Casimir inequalities for a spin-½ Heisenberg strip with three sites, two triangles and five hexagons per cell

Each cell n ∈ ℤ has spins aₙ, bₙ and cₙ of length ½ (ħ = 1), and

H = Σₙ [2 (aₙ·bₙ + aₙ·aₙ₊₁ + bₙ·bₙ₊₁ + aₙ·bₙ₊₁) + 3 (bₙ·cₙ₊₁ + cₙ·aₙ₊₂)].

Bound the ground-state energy per cell, e, in exact rationals by adding angular momenta.

Bounds and percentage ranges are rounded outwards (lower ends down, upper ends up), but a fraction's decimal after ≈ is rounded to the nearest. The gap and percentages come from the printed bounds.

Averaged over n, let x = ⟨aₙ·bₙ⟩, y = ⟨aₙ·aₙ₊₁ + bₙ·bₙ₊₁⟩/2, z = ⟨aₙ·bₙ₊₁⟩ and u = ⟨bₙ·cₙ₊₁ + cₙ·aₙ₊₂⟩/2, so that e = 2x + 4y + 2z + 6u. A block here is two groups of spins, with one coupling inside each and one between them. The pairs in a group of total length A add up to [A(A + 1) − Σs(s + 1)]/2, and groups of lengths A ≥ B have a scalar product in [−B(A + 1), AB]. A block's lowest level, averaged over its images under the lattice's symmetries, is a linear inequality on the means, and a linear program combines these.

Single bonds give x ≥ −3/4, y ≥ −3/4, z ≥ −3/4 and u ≥ −3/4, so e ≥ −3/2 − 3 − 3/2 − 9/2 = −21/2 = −10.5.

Blocks of three spins:
- (a₁ + b₁ + b₂)² ≥ 3/4 (spin ½ or more) puts its three pairs' sum at or above (3/4 − 3×3/4)/2, so x + y + z ≥ −3/4 (the last optimum had −9/4).
- a₂·(a₁ + a₃) ≥ −½×(1 + 1), so y ≥ −1/2 (was −3/4).
- c₂·(b₁ + a₄) ≥ −½×(1 + 1), so u ≥ −1/2 (was −3/4).
Then e = 2(x + y + z) + 2y + 6u ≥ −3/2 − 1 − 3 = −11/2 = −5.5. An optimal point is x = 1/4, y = −1/2, z = −1/2, u = −1/2.

Blocks of four spins:
- b₂·(b₁ + b₃ + c₃) ≥ −½×(3/2 + 1), so 2y + u ≥ −5/4 (was −3/2).
Then e = 2(x + y + z) + (2y + u) + 5u ≥ −3/2 − 5/4 − 5/2 = −21/4 = −5.25. An optimal point is x = −3/8, y = −3/8, z = 0, u = −1/2. Such blocks of five or six gain nothing in x, y, z and u alone.

Bring in the uncoupled p = ⟨aₙ·cₙ₊₁ + cₙ·bₙ₊₂⟩/2 and q = ⟨aₙ·cₙ₊₂ + cₙ·bₙ₊₃⟩/2, which must cancel in the end:
- With a₂ + b₂ of length 0 or 1, 2 (a₂ + b₂)·(a₁ + b₃ + c₃) + 5 a₂·b₂ is at least 0 − 15/4 = −15/4 or −5 + 5/4 = −15/4, so 5x + 4y + 4z + 2u + 2p ≥ −15/4.
- With a₁ + b₂ of length 0 or 1, 2 (a₁ + b₂)·(b₁ + a₂ + c₃) + 5 a₁·b₂ is at least 0 − 15/4 = −15/4 or −5 + 5/4 = −15/4, so 4x + 4y + 5z + 2u + 2q ≥ −15/4.
- With a₁ + a₂ of length 0 or 1, −2 c₃·(a₁ + a₂) + a₁·a₂ is at least 0 − 3/4 = −3/4 or −1 + 1/4 = −3/4, so y − 2p − 2q ≥ −3/4.
Then e = (2/9)(5x + 4y + 4z + 2u + 2p) + (2/9)(4x + 4y + 5z + 2u + 2q) + (2y + u) + (2/9)(y − 2p − 2q) + (37/9)u ≥ −5/6 − 5/6 − 5/4 − 1/6 − 37/18 = −185/36 ≈ −5.1389. An optimal point is x = −1/4, y = −3/8, z = −5/72, u = −1/2, p = 5/36, q = 7/144.

Bring in the uncoupled r = ⟨bₙ·cₙ + cₙ·aₙ₊₁⟩/2 and t = ⟨aₙ·bₙ₊₂⟩, which must cancel in the end:
- With a₁ + a₂ + b₃ + c₃ of length 0, 1 or 2, 4 b₂·(a₁ + a₂ + b₃ + c₃) + a₁·a₂ + a₁·b₃ + a₁·c₃ + a₂·b₃ + a₂·c₃ + b₃·c₃ is at least 0 − 3/2 = −3/2, −4 − 1/2 = −9/2 or −6 + 3/2 = −9/2, so 4x + 5y + 5z + 4u + p + q + r + t ≥ −9/2.
- With a₁ + b₂ + c₂ of length ½ or 3/2, 3 b₁·(a₁ + b₂ + c₂) + a₁·b₂ + a₁·c₂ + b₂·c₂ is at least −9/4 − 3/4 = −3 or −15/4 + 3/4 = −3, so 3x + 3y + z + 3u + p + r ≥ −3.
- With a₁ + a₂ + b₃ of length ½ or 3/2, −3 c₃·(a₁ + a₂ + b₃) + a₁·a₂ + a₁·b₃ + a₂·b₃ is at least −3/4 − 3/4 = −3/2 or −9/4 + 3/4 = −3/2, so y + z − 3p − 3q − 3r + t ≥ −3/2.
- With a₁ + c₃ of length 0 or 1, −2 b₃·(a₁ + c₃) + a₁·c₃ is at least 0 − 3/4 = −3/4 or −1 + 1/4 = −3/4, so q − 2r − 2t ≥ −3/4.
Then e = (7/20)(4x + 5y + 5z + 4u + p + q + r + t) + (1/5)(3x + 3y + z + 3u + p + r) + (1/20)(y + z − 3p − 3q − 3r + t) + (7/10)(2y + u) + (1/5)(y − 2p − 2q) + (33/10)u + (1/5)(q − 2r − 2t) ≥ −63/40 − 3/5 − 3/40 − 7/8 − 3/20 − 33/20 − 3/20 = −203/40 = −5.075. An optimal point is x = −17/80, y = −3/8, z = −3/40, u = −1/2, p = 9/80, q = 3/40, r = 9/40, t = 3/16.

All two-group blocks of up to six among nine consecutive spins (ordered a₁, b₁, c₁, a₂, …), with 16 unknowns, give e ≥ −4.7482 from 14 inequalities, a separate certificate that is not printed. The uncoupled p, q, r and t were picked with hindsight, by trying subsets of the means in this program's certificate.

From above, take products of blocks in which two groups at full length are coupled to their least total spin. The projection theorem gives the moments, and a bond between blocks has their product. Periods of 1, 2 and 3 cells were searched.
- Single spins, repeated every two cells: point a₁, b₂, c₂ up and b₁, c₁, a₂ down. Then x = −1/4, y = −1/4, z = 1/4 and u = −1/4, so e ≤ −5/2 = −2.5.
- Pairs, repeated every two cells: couple b₁ with c₂ to a singlet, so that ⟨b₁·c₂⟩ = −3/4; likewise c₁ with a₃; likewise a₂ with b₂. Then x = (0 − 3/4)/2 = −3/8, y = 0, z = 0 and u = (−2×3/4 + 2×0)/4 = −3/8, so e ≤ −3.
- Up to four spins, repeated every two cells: couple b₁ + a₄ (spin 1) with c₂ to total spin ½, pointing down, so that, for example, ⟨b₁·c₂⟩ = −1/2, ⟨bᶻ₁⟩ = −1/3 and ⟨cᶻ₂⟩ = 1/6; likewise b₂ + a₅ with c₃, pointing up. Then x = −1/9, y = −1/9, z = 1/9 and u = −1/2, so e ≤ −31/9 ≈ −3.4444.

Numerically, locally translation-invariant density matrices on 11 spins certify e ≥ −4.366 (1 s for the best cluster tried), and a matrix-product state of bond dimension 32 certifies e ≤ −4.124 (1 s). The gap between the rational bounds −4.7482 (from all two-group blocks) and −31/9 is 1.304, about 32% of |e| ≈ 4.124. By the numerical bounds, the rational lower bound's own error is 29 to 48% of that gap.

The matrix-product state has x = −0.1401, y = −0.2714, z = 0.0104, u = −0.4631, p = 0.0770, q = −0.0105, r = 0.1589 and t = 0.0023 (uncertified). Its excess over −203/40, which includes its own error, is the sum of each inequality's slack times its multiplier:

inequality | slack | multiplier | product
4x + 5y + 5z + 4u + p + q + r + t ≥ −9/2 | 1.0099 | 7/20 | 0.3535
3x + 3y + z + 3u + p + r ≥ −3 | 0.6225 | 1/5 | 0.1245
y + z − 3p − 3q − 3r + t ≥ −3/2 | 0.5651 | 1/20 | 0.0283
2y + u ≥ −5/4 | 0.2441 | 7/10 | 0.1709
y − 2p − 2q ≥ −3/4 | 0.3456 | 1/5 | 0.0691
u ≥ −1/2 | 0.0369 | 33/10 | 0.1218
q − 2r − 2t ≥ −3/4 | 0.4171 | 1/5 | 0.0834

These products, from the rounded means, add up to 0.9515.

With coupling J on the u bonds, e = 2x + 4y + 2z + 2Ju. Leaving out the uncoupled pairs, the inequalities above give:

J | optimal x, y, z, u | e ≥
0 to 1/2 | −1/4, −1/2, 0, −1/4 | −5/2 − (1/2)J
1/2 to 8 | −1/4, −3/8, −1/8, −1/2 | −9/4 − J